Quantum free energy of a tilted Mexican hat at T = 1

With ħ and Boltzmann's constant 1, H = (p_x² + p_y²)/2 + V on the whole plane, and V = −4x² + (1/2)x − 4y² + (x² + y²)². Bound F = −T ln Z, where Z = tr e^(−H/T).

Bounds are rounded outwards (lower ones down, upper ones up), and the gaps between them come from the printed numbers, unless stated otherwise.

Expanded, V = x⁴ + 2x²y² + y⁴ − 4x² − 4y² + (1/2)x.

Take a Gaussian state centred at (−12/11, 0) with covariances [2/11, 0; 0, 5/11] in position and [5/3, 0; 0, 11/9] in momentum. By Wick, ⟨x⁴⟩ ≈ 2.81374, ⟨x²y²⟩ ≈ 0.62359, ⟨y⁴⟩ ≈ 0.61983, ⟨x²⟩ ≈ 1.3719 and ⟨y²⟩ ≈ 0.454545, so ⟨H⟩ ≈ 1.44444 + 2.81374 + 1.24718 + 0.61983 − 5.48760 − 1.81818 − 0.54545 ≈ −1.7260. The covariances' product has eigenvalues (n + ½)² = 10/33, 5/9, and those Bose occupations give the entropy S = Σ[(n + 1)ln(n + 1) − n ln n] ≈ 0.8205. Any state has ⟨H⟩ − TS ≥ F (Gibbs–Bogoliubov), so F ≤ −2.5465.

Oscillator states |n,m⟩ of frequencies 7/5 and 7/5 about (−1/5, 0) have ⟨H⟩ ≈ 0.765306n² + 1.02041nm + 0.765306m² − 0.710204n − 0.824490m − 1.28085, whose lowest values are −1.340, −1.281, −1.226, −0.265, 0.131, 0.360. By Peierls's inequality their Boltzmann factors sum to at most Z, so all those with n, m ≤ 17 together give F ≤ −2.6382.

From below, V = (1/2)x² + (1/2)y² + (1/2)x − 81/16 + P with P = (x² + y² − 9/4)² ≥ 0. Dropping P lowers every level, and leaves a harmonic well with floor −83/16 at (−1/2, 0) and ω² = 1, 1. The floor plus Σ T ln(2 sinh(ω/2T)), about −5.1875 + 0.0413 + 0.0413, gives F ≥ −5.1049.

Golden–Thompson, tr e^(A+B) ≤ tr e^A e^B, puts F above its classical value: Z ≤ (T/2π) ∫e^(−V/T). The first factor is 0.159155, and interval arithmetic puts the integral at most 342.73, so F ≥ −3.9991.

Jensen's inequality for paths about their centroid (Feynman–Hibbs) smears V with variance 1/(12T) = 1/12 into x⁴ + 2x²y² + y⁴ − (10/3)x² − (10/3)y² + (1/2)x − 11/18. The same formula then bounds Z from below, with an integral of at least 181.214, so F ≤ −3.3618.

Another split, picked for its gap in a larger basis, is V = 5x² + 5y² + (1/2)x − 81/4 + P with P = (x² + y² − 9/2)². Now keep P, and let Π project on the harmonic well's states of few quanta. The levels of ΠHΠ bound F from above. Replacing P by the smaller PΠ(ΠPΠ)⁻¹ΠP (Bazley–Fox) bounds it from below, and changes only finitely many harmonic levels, so the rest sum exactly. Gaps are relative to the estimated mean energy above V's minimum, Δ ≈ 2.95.
quanta | states | F ≥ | F ≤ | gap/Δ | time
1 | 3 | −12.009 | −0.229 | 399% | <0.01 s
2 | 6 | −9.315 | −1.489 | 265% | <0.01 s
4 | 15 | −4.742 | −2.859 | 64% | <0.01 s
6 | 28 | −3.482 | −3.374 | 3.7% | <0.01 s
8 | 45 | −3.4381 | −3.4319 | 0.21% | <0.01 s
12 | 91 | −3.43687 | −3.43672 | 0.0051% | 0.02 s
16 | 153 | −3.4368378 | −3.4368337 | 0.00014% | 0.06 s
22 | 276 | −3.4368370 | −3.4368369 | 3.4×10⁻⁶% | 0.2 s
With 28 states the first levels lie in [−2.57, −2.53], [−1.95, −1.81], [−1.67, −1.56], [−0.81, −0.73], [−0.80, −0.72], [0.31, 0.92]. With the first split, 45 states would leave an unrounded gap of 7.1% of Δ. That split's harmonic bound beats the first row's lower bound.

These are the bounds on F over a range of temperatures, with each simple method's parameters chosen anew.
T | harmonic: F ≥ | classical: F ≥ | 276 states | Gaussian: F ≤ | Peierls: F ≤ | Hibbs: F ≤
2 | −7.605 | −5.856 | [−5.526, −5.525] | −4.265 | −4.716 | −5.509
1 | −5.105 | −4.000 | [−3.437, −3.436] | −2.546 | −2.638 | −3.361
1/2 | −4.285 | −3.646 | [−2.755, −2.754] | −2.295 | −2.298 | −2.463
1/4 | −4.080 | −3.816 | [−2.580, −2.579] | −2.269 | −2.270 | −1.819